A wire network of five cells at flux 1/12 per square

· · · 1 1 ·
· · 1 1 1 2
· 3 4 4 4 ·
5 3 4 4 · ·

Equal digits mark the unit squares of one cell, and thin wires follow the cells' outlines. With f = 1/12 flux quanta per square, bound the lowest eigenvalue λ of (−i d/ds − a)², where a is the vector potential along a wire and junctions are Kirchhoff. In a superconductor, λ sets the Little–Parks shift of Tc.

Bounds are rounded outwards (lower ones down, upper ones up). Percentages come from the printed bounds.

From the picture's lower left corner, the junctions are at A(5, 3), B(2, 2), C(5, 2), D(1, 1), E(1, 0), F(2, 0). A ring of length P whose flux is δ from an integer costs at least (2πδ/P)². Share out each wire's kinetic energy among rings:

cells enclosed | wires | P | flux | level | share | share×level ≥
1 | AB AC BC | 10 | 5/12 | π²/144 | 1/4 | 0.0171
2 | AC AC′ | 4 | 1/12 | π²/576 | 3/4 | 0.0128
3 | BD BF DE EF | 6 | 1/6 | π²/324 | 1/4 | 0.0076
4 | BC BF CF | 10 | 5/12 | π²/144 | 1/4 | 0.0171
5 | DE DE′ | 4 | 1/12 | π²/576 | 1/2 | 0.0085
1, 2 | AB AC′ BC | 12 | 1/2 | π²/144 | 1/4 | 0.0171
3, 4 | BC BD CF DE EF | 12 | 7/12 | 25π²/5184 | 1/4 | 0.0118
3, 5 | BD BF DE′ EF | 8 | 1/4 | π²/256 | 1/2 | 0.0192

No wire's shares may exceed 1 in all, and each wire collects share×level from every ring through it. The phase θ is for later.

wire | cells beside it | ℓ | θ = 2πf∫x dy | share used | cost per probability
AB | 1 | 6 | 0 | 1/2 | 0.0171 + 0.0171 = 0.0342
AC | 1, 2 | 1 | −5π/6 | 1 | 0.0171 + 0.0128 = 0.0299
AC′ | 2 | 3 | −π | 1 | 0.0128 + 0.0171 = 0.0299
BC | 1, 4 | 3 | 0 | 1 | 0.0171 + 0.0171 + 0.0171 + 0.0118 = 0.0631
BD | 3 | 2 | −π/6 | 1 | 0.0076 + 0.0118 + 0.0192 = 0.0386
BF | 3, 4 | 2 | −2π/3 | 1 | 0.0076 + 0.0171 + 0.0192 = 0.0439
CF | 4 | 5 | −3π/2 | 1/2 | 0.0171 + 0.0118 = 0.0289
DE | 3, 5 | 1 | −π/6 | 1 | 0.0076 + 0.0085 + 0.0118 = 0.0279
DE′ | 5 | 3 | 0 | 1 | 0.0085 + 0.0192 = 0.0277
EF | 3 | 1 | 0 | 1 | 0.0076 + 0.0118 + 0.0192 = 0.0386

The cheapest wire bounds the whole, so λ ≥ 0.0277, set by DE′. From above, London's trial state has constant modulus. If its phase winds (0, 0, 0, 1, 0) times around the cells, its loop currents 2πj obey Kirchhoff's equations, with lengths as resistances and winding − flux as the source:

10j₁ − j₂ − 3j₄ = −5/12
−j₁ + 4j₂ = −1/12
6j₃ − 2j₄ − j₅ = −1/6
−3j₁ − 2j₃ + 10j₄ = 1 − 5/12
−j₃ + 4j₅ = −1/12

Thus j ≈ (−0.03079, −0.02853, −0.01669, 0.04576, −0.02501), and Σj×(right side) ≈ 0.046766. Times 4π², over the total length 27, this gives λ ≤ 0.06838. The windings (1, 0, 0, 0, 0) give the next-lowest value, 0.07811.

Solving on each wire gives an exact count. The levels below k² number Σ⌊kℓ/π⌋ plus the negative pivots of the Hermitian matrix with diagonal Σ cot kℓ and off-diagonals −Σexp(iθ)/sin kℓ.

Here every kℓ is below π, so only the pivots count.

k | pivots, A to F | count
0.2365 | 5.47, 5.04, 0.954, 6.22, 4.33, 0.00029 | 0
0.2366 | 5.46, 5.04, 0.951, 6.21, 4.33, −0.0042 | 1

The count gives 0.055932 ≤ λ ≤ 0.055980. The rings reach 49% of that upper bound, and London's exceeds it by 22%.

The three methods at this and other fields:

flux f | rings' bound, best shares | λ | London's bound | windings
1/20 | 0.0161 | 0.0372 to 0.0373 | 0.0393 | (0, 0, 0, 0, 0)
1/12 | 0.0287 | 0.055932 to 0.055980 | 0.0684 | (0, 0, 0, 1, 0)
1/10 | 0.0324 | 0.0622 to 0.0623 | 0.0734 | (0, 0, 0, 1, 0)
1/5 | 0.0184 | 0.0543 to 0.0544 | 0.0863 | (1, 0, 0, 1, 0)
3/10 | 0.0585 | 0.109 to 0.110 | 0.132 | (2, 0, 1, 1, 0)
2/5 | 0.0193 | 0.0731 to 0.0732 | 0.122 | (2, 0, 1, 2, 0)
1/2 | 0.0657 | 0.113 to 0.114 | 0.229 | (2, 1, 1, 3, 0)